Proving Temple's hypothesis for ¹A₁, ³B₂ and ¹B₂ in C₃¹⁶⁺ (isosceles triangle with apex angle 120°, R = 0.3 bohr)

Two electrons move in the continuum around fixed nuclei: C(1) and C(3) are each a distance R from C(2), at an angle of 120°, where R = 0.3. In atomic units Ĥ = h₁ + h₂ + 1/r₁₂, with h = −∇²/2 − 6/r_C(1) − 6/r_C(2) − 6/r_C(3). Energies omit the nuclear repulsion, 2·36/0.3 + 36/0.5196 ≈ 309.28. The point group is C2v, with C(1) at (0, 0.26, −0.05), C(2) at (0, 0, 0.10) and C(3) at (0, −0.26, −0.05). In each of the sectors ¹A₁ (totally symmetric), ³B₂ (transforming like y) and ¹B₂, the levels are E₀ ≤ E₁ ≤ …, with each multiplet counted once. How much repulsion must a bound on E₁ keep for Temple's inequality to bound E₀?

Bounds are rounded outwards (lower ones and ρ down, upper ones up). Gaps and widths come from the printed numbers, and the gaps are rounded up.

For a normalized ψ of K symmetrized correlated Gaussians, λ = ⟨Ĥ⟩ is an upper bound and r = (Ĥ − λ)ψ is the residual. If λ < ρ ≤ E₁, then (Ĥ − E₀)(Ĥ − ρ) ≥ 0, which gives Temple's E₀ ≥ λ − ‖r‖²/(ρ − λ). Even with half its kinetic energy, h is certified to stay above −80. So with T the electrons' kinetic energy and any s > 0, Ĥ + c ≥ (T + s)/2 for c = 160 + s/2. Dividing the product by Ĥ + c discounts the residual's short wavelengths, and gives the weighted bound E₀ ≥ λ − μ(ρ + c)/(ρ − λ) for a certified μ ≥ 2⟨r|(T + s)⁻¹|r⟩. Both norms are rounded up far enough to cover the rounding of λ.

The states of h below −7.5 are counted by the eigenvalues above 1 of its Birman–Schwinger kernel. Expanding that in 1950 Sturmians, with a bound on the rest, shows that eigenvalue number 31 is at most 0.97, so there are only 30: 13×a₁ + 7×b₂ + 7×b₁ + 3×a₂. Gaussian orbitals |i⟩ approximate those, and 6×a₁ + 3×b₂ + a₂ + 3×b₁ more, marked °, allow for correlation. Bounds on their residuals prove h ≥ Σ eᵢ|i⟩⟨i| − 7.5(1 − P), where P projects on all 43. These are the main ones used below, with their radius about the centre of charge, their mean inverse distance from each kind of centre (which shows where they sit) and their e:

orbital | √⟨r²⟩ | ⟨1/r_C(1)⟩ | ⟨1/r_C(2)⟩ | e
1a₁ | 0.247 | 3.94 | 6.09 | −59.705
1b₂ | 0.346 | 4.67 | 3.24 | −43.492
2a₁ | 0.382 | 3.20 | 4.25 | −33.183
2b₂ | 0.62 | 2.04 | 2.04 | −18.645
3b₂ | 0.79 | 1.81 | 1.61 | −17.500
6a₁ | 0.87 | 1.47 | 1.75 | −15.311
5b₂ | 1.2 | 1.11 | 1.12 | −10.268
12a₁ | 1.5 | 0.89 | 1.00 | −8.937
8b₂° | 0.75 | 2.83 | 2.77 | −4.094
17a₁° | 0.79 | 2.48 | 4.96 | −1.936

Without repulsion a configuration has its bare energy, the sum of its e. A state with an electron outside P is only known to lie above −59.705 − 7.5 = −67.205, a ceiling on every bound from these orbitals. Bazley's projection restores part of the repulsion: by Cauchy–Schwarz, 1/r₁₂ is at least the operator that is (Q r₁₂ Q)⁻¹ on a set Q of configurations and 0 elsewhere, so that replacement lowers every level. A bound is set either by an eigenvalue of the matrix inside Q or by something left outside. Q starts from the lowest two configurations. Each later step adds the lowest one outside if that holds the bound down, and otherwise the one that gains most at that step. The first few give a certificate: with their bare energies D on a diagonal and a rounded matrix M ≥ Q r₁₂ Q, completing squares in D + M⁻¹ − x leaves as many negative ones as there are eigenvalues below x. That is done with the exact M⁻¹ and shown rounded, without terms under 0.0005, and rounding M and x can leave it a little below the table's row for the same configurations. The conclusions use each table's last row, and not these short certificates. Each table also shows how far below λ the two bounds on E₀ fall with that ρ, rounded up.

¹A₁ has 19·20/2 (a₁⊗a₁) + 10·11/2 (b₂⊗b₂) + 10·11/2 (b₁⊗b₁) + 4·5/2 (a₂⊗a₂) = 310 configurations. With K = 256 (47 s), λ = −115.3271485, ‖r‖² = 8.86, s = 20, c = 170 and μ = 1.78×10⁻⁵.

added to Q | its bare energy | ρ set by | ρ | ρ − λ | Temple gap | weighted gap
nothing |  | 1a₁ 2a₁ | −92.89 | 22.4371485 | 0.395 | 0.0000612
(1a₁)² | −59.705 − 59.705 = −119.410 | 1a₁ 2a₁ | −92.89 | 22.4371485 | 0.395 | 0.0000612
1a₁ 2a₁ | −59.705 − 33.183 = −92.888 | Q's matrix | −90.20 | 25.1271485 | 0.353 | 0.0000566
1a₁ 6a₁ | −59.705 − 15.311 = −75.016 | Q's matrix | −90.11 | 25.2171485 | 0.352 | 0.0000564
1a₁ 17a₁° | −59.705 − 1.936 = −61.641 | Q's matrix | −90.05 | 25.2771485 | 0.351 | 0.0000564
1a₁ 12a₁ | −59.705 − 8.937 = −68.642 | Q's matrix | −89.98 | 25.3471485 | 0.350 | 0.0000562
(1b₂)² | −43.492 − 43.492 = −86.984 | Q's matrix | −89.94 | 25.3871485 | 0.349 | 0.0000562
all 310 |  | Q's matrix | −89.60 | 25.7271485 | 0.345 | 0.0000557

Dropping the repulsion already gives ρ > λ. For the first three, with x = −90.117:

rows of M | rows of M⁻¹, to four decimals | diagonal of D + M⁻¹ − x
0.317  −0.049  −0.007 | 3.2237  0.4359  0.0797 | −26.0693
−0.049  0.381  −0.102 | 0.4359  2.7717  0.3398 | 0.0007
−0.007  −0.102  0.841 | 0.0797  0.3398  1.2309 | 16.3319

The quadratic form is about −26.069(v₁ − 0.017v₂ − 0.003v₃)² + 16.332(v₃ + 0.021v₂)² + 0.0009v₂². Outside Q nothing is below (1b₂)² at −86.984, so E₁ ≥ −90.117, against the table's −90.11.

³B₂ has 19·10 (a₁⊗b₂) + 10·4 (b₁⊗a₂) = 230 configurations. With K = 256 (48 s), λ = −100.7209607, ‖r‖² = 9.19, s = 50, c = 185 and μ = 1.87×10⁻⁵.

added to Q | its bare energy | ρ set by | ρ | ρ − λ | Temple gap | weighted gap
nothing |  | 1a₁ 2b₂ | −78.35 | 22.3709607 | 0.411 | 0.0000892
1a₁ 1b₂ | −59.705 − 43.492 = −103.197 | 1a₁ 2b₂ | −78.35 | 22.3709607 | 0.411 | 0.0000892
1a₁ 2b₂ | −59.705 − 18.645 = −78.350 | 1a₁ 3b₂ | −77.21 | 23.5109607 | 0.391 | 0.0000858
1a₁ 3b₂ | −59.705 − 17.500 = −77.205 | Q's matrix | −76.75 | 23.9709607 | 0.384 | 0.0000845
1a₁ 5b₂ | −59.705 − 10.268 = −69.973 | Q's matrix | −76.70 | 24.0209607 | 0.383 | 0.0000844
1a₁ 8b₂° | −59.705 − 4.094 = −63.799 | 1b₂ 2a₁ | −76.68 | 24.0409607 | 0.383 | 0.0000843
1b₂ 2a₁ | −43.492 − 33.183 = −76.675 | Q's matrix | −76.64 | 24.0809607 | 0.382 | 0.0000842
all 230 |  | Q's matrix | −76.54 | 24.1809607 | 0.381 | 0.0000839

Dropping the repulsion already gives ρ > λ. For the first three, with x = −76.744:

rows of M | rows of M⁻¹, to four decimals | diagonal of D + M⁻¹ − x
0.465  −0.011  −0.065 | 2.1764  0.0304  0.1796 | −24.2766
−0.011  0.622  0.028 | 0.0304  1.6107  −0.0551 | 0.0047
−0.065  0.028  0.783 | 0.1796  −0.0551  1.2940 | 0.8330

The quadratic form is about −24.277(v₁ − 0.001v₂ − 0.007v₃)² + 0.834(v₃ − 0.066v₂)² + 0.0012v₂². Outside Q nothing is below 1b₂ 2a₁ at −76.675, so E₁ ≥ −76.744.

¹B₂ has 19·10 (a₁⊗b₂) + 10·4 (b₁⊗a₂) = 230 configurations. With K = 256 (47 s), λ = −99.172707, ‖r‖² = 11.0, s = 50, c = 185 and μ = 2.67×10⁻⁵.

added to Q | its bare energy | ρ set by | ρ | ρ − λ | Temple gap | weighted gap
nothing |  | 1a₁ 2b₂ | −78.35 | 20.822707 | 0.529 | 0.000137
1a₁ 1b₂ | −59.705 − 43.492 = −103.197 | 1a₁ 2b₂ | −78.35 | 20.822707 | 0.529 | 0.000137
1a₁ 2b₂ | −59.705 − 18.645 = −78.350 | 1a₁ 3b₂ | −77.21 | 21.962707 | 0.501 | 0.000132
1a₁ 3b₂ | −59.705 − 17.500 = −77.205 | Q's matrix | −76.73 | 22.442707 | 0.491 | 0.000129
1a₁ 5b₂ | −59.705 − 10.268 = −69.973 | 1b₂ 2a₁ | −76.68 | 22.492707 | 0.490 | 0.000129
1b₂ 2a₁ | −43.492 − 33.183 = −76.675 | Q's matrix | −76.68 | 22.492707 | 0.490 | 0.000129
1a₁ 8b₂° | −59.705 − 4.094 = −63.799 | Q's matrix | −76.61 | 22.562707 | 0.488 | 0.000129
all 230 |  | Q's matrix | −76.51 | 22.662707 | 0.486 | 0.000128

Dropping the repulsion already gives ρ > λ. For the first three, with x = −76.731:

rows of M | rows of M⁻¹, to four decimals | diagonal of D + M⁻¹ − x
0.322  −0.005  −0.083 | 3.1935  0.0099  0.3403 | −23.2725
−0.005  0.617  0.029 | 0.0099  1.6236  −0.0595 | 0.0046
−0.083  0.029  0.778 | 0.3403  −0.0595  1.3239 | 0.8499

The quadratic form is about −23.273(v₁ − 0.015v₃)² + 0.855(v₃ − 0.069v₂)² + 0.0005v₂². Outside Q nothing is below 1b₂ 2a₁ at −76.675, so E₁ ≥ −76.731, against the table's −76.73.

Below, E₀ is enclosed by λ and the smallest gap. Separate Ritz calculations bound E₁ from above. The width of E₀'s enclosure is given relative to the ionization energy (the ion's ground energy, from a separate trial function, less this level's upper bound: −59.691 + 115.327 = 55.636 for ¹A₁, −59.691 + 100.720 = 41.029 for ³B₂, −59.691 + 99.172 = 39.481 for ¹B₂).

sector | leading configurations of E₀ → E₁ (uncertified) | E₀ | width | E₁ | E₁ − E₀
¹A₁ | (1a₁)² (over 99%) → 1a₁ 2a₁ (98%) | [−115.3272042, −115.3271485] | 0.00010% | [−89.6, −89.320] | [25.727, 26.008]
³B₂ | 1a₁ 1b₂ (over 99%) → 1a₁ 2b₂ (98%) | [−100.7210446, −100.7209607] | 0.00020% | [−76.54, −76.479] | [24.180, 24.243]
¹B₂ | 1a₁ 1b₂ (over 99%) → 1a₁ 2b₂ (96%) | [−99.172835, −99.172707] | 0.00032% | [−76.51, −76.426] | [22.662, 22.747]

The second Ritz value of ψ's Gaussians, −89.252 in ¹A₁, −75.550 in ³B₂ and −75.445 in ¹B₂, is above E₁ and would be a false ρ. The lowest triplet is ³B₂, as the same methods give ³A₁ ≥ −90.416, ³B₁ ≥ −85.811 and ³A₂ ≥ −75.897.